Temple and Schur bounds for Ni₂Cu₂ as a square with coupled diagonals

Sites 1, 3 are Ni²⁺ (s = 1); sites 2, 4 are Cu²⁺ (s = 1/2). H = Σ J Sᵢ·Sⱼ over 6 bonds (model values, cm⁻¹):
J = 40 on 2–4
J = 22 on 3–4
J = 20 on 1–4, 2–3
J = 15 on 1–2
J = −8 on 1–3
Bound E(S), the lowest energy of total spin S, and find the ground state's spin.

Bounds are rounded outwards (lower ones down, upper ones up), and the squared elements w and the terms of Schur's sum are rounded up. Errors and differences come from the printed numbers.

With S(…) summing spins, H is H₀ = −8 S₁·S₃ + 40 S₂·S₄ + 20 S(1,3)·S(2,4) plus V = −5 S₁·S₂ + 2 S₃·S₄. If S(1,3) and S(2,4) have spins a and b, H₀ has Kambe's levels ε = −14 a(a+1) + 10 b(b+1) + 10 S(S+1) − 14. Piece by piece,
  −5 S₁·S₂ ≥ −5×1×(1/2) = −2.5
  2 S₃·S₄ ≥ −2×(1/2)×(1 + 1) = −2
So V ≥ −2.5 − 2 = −4.5.

By Weyl, a sector's nth level is at least its nth ε − 4.5; ρ is this bound for n = 2. Its first Kambe state has ⟨H⟩ = η ≥ E, where each bond of V adds J × projection factors × the dot product of the groups it joins. V's squared elements w to other states follow from 6j symbols, and only nonzero ones are listed. Temple gives E ≥ η − Σw/(ρ − η) if η < ρ. The Schur complement gives E ≥ L if L < ρ and Σ w/(ε − 4.5 − L) ≤ η − L.

S = 1, 4 multiplets: (a, b) = (2, 1) at ε = −58, (1, 0) at −22, (1, 1) at −2, (0, 1) at 26.
  η = −58 − 5×(1/2)×(1/2)×(−3) + 2×(1/2)×(1/2)×(−3) = −55.75, and ρ = −26.5.
  To (1, 0) at −22: w = (−5 + 2)²×5/24 = 1.875
  To (1, 1) at −2: w = (−5 − 2)²×5/48 < 5.1042
  Temple: E ≥ −55.75 − 6.9792/29.25 ≥ −55.989.
  Schur: L = −55.9171 works, as 1.875/29.4171 + 5.1042/49.4171 ≤ 0.06374 + 0.10329 = 0.16703 ≤ 0.1671.

S = 2, 3 multiplets: (a, b) = (2, 0) at ε = −38, (2, 1) at −18, (1, 1) at 38.
  η = −38 + 0 + 0 = −38, and ρ = −22.5.
  To (2, 1) at −18: w = (−5 − 2)²×3/8 = 18.375
  To (1, 1) at 38: w = (−5 + 2)²×1/8 = 1.125
  Temple: E ≥ −38 − 19.5/15.5 ≥ −39.259.
  Schur: L = −39.122 works, as 18.375/16.622 + 1.125/72.622 ≤ 1.1055 + 0.0155 = 1.121 ≤ 1.122.

Diagonalization certifies −55.907646 ≤ E(1) ≤ −55.907645. Errors from that upper end, relative to η − E ≈ −55.75 + 55.907645 = 0.157645, with Schur and Ritz keeping the lowest Kambe states exactly:
  Weyl: ≥ −62.5 (4182%)
  Temple: ≥ −55.989 (52%)
  1 state: ≥ −55.9171 (6.0%), ≤ −55.75 (100%)
  2 states: ≥ −55.919 (7.2%), ≤ −55.805 (65%)
  3 states: ≥ −55.907657 (<0.01%), ≤ −55.90746 (0.12%)
Schur's bound holds at every size, but need not rise with it.
With the true second level, about −22.225, in place of ρ, Temple's formula would give −55.75 − 6.9792/33.525 ≈ −55.958, an error of 32%.

For other spins Weyl gives E(0) ≥ −26.5 from (1, 1), E(3) ≥ 37.5 from (2, 1). So S = 1 is lowest, by between −39.122 + 55.907645 = 16.785645 and −38 + 55.907646 = 17.907646 cm⁻¹.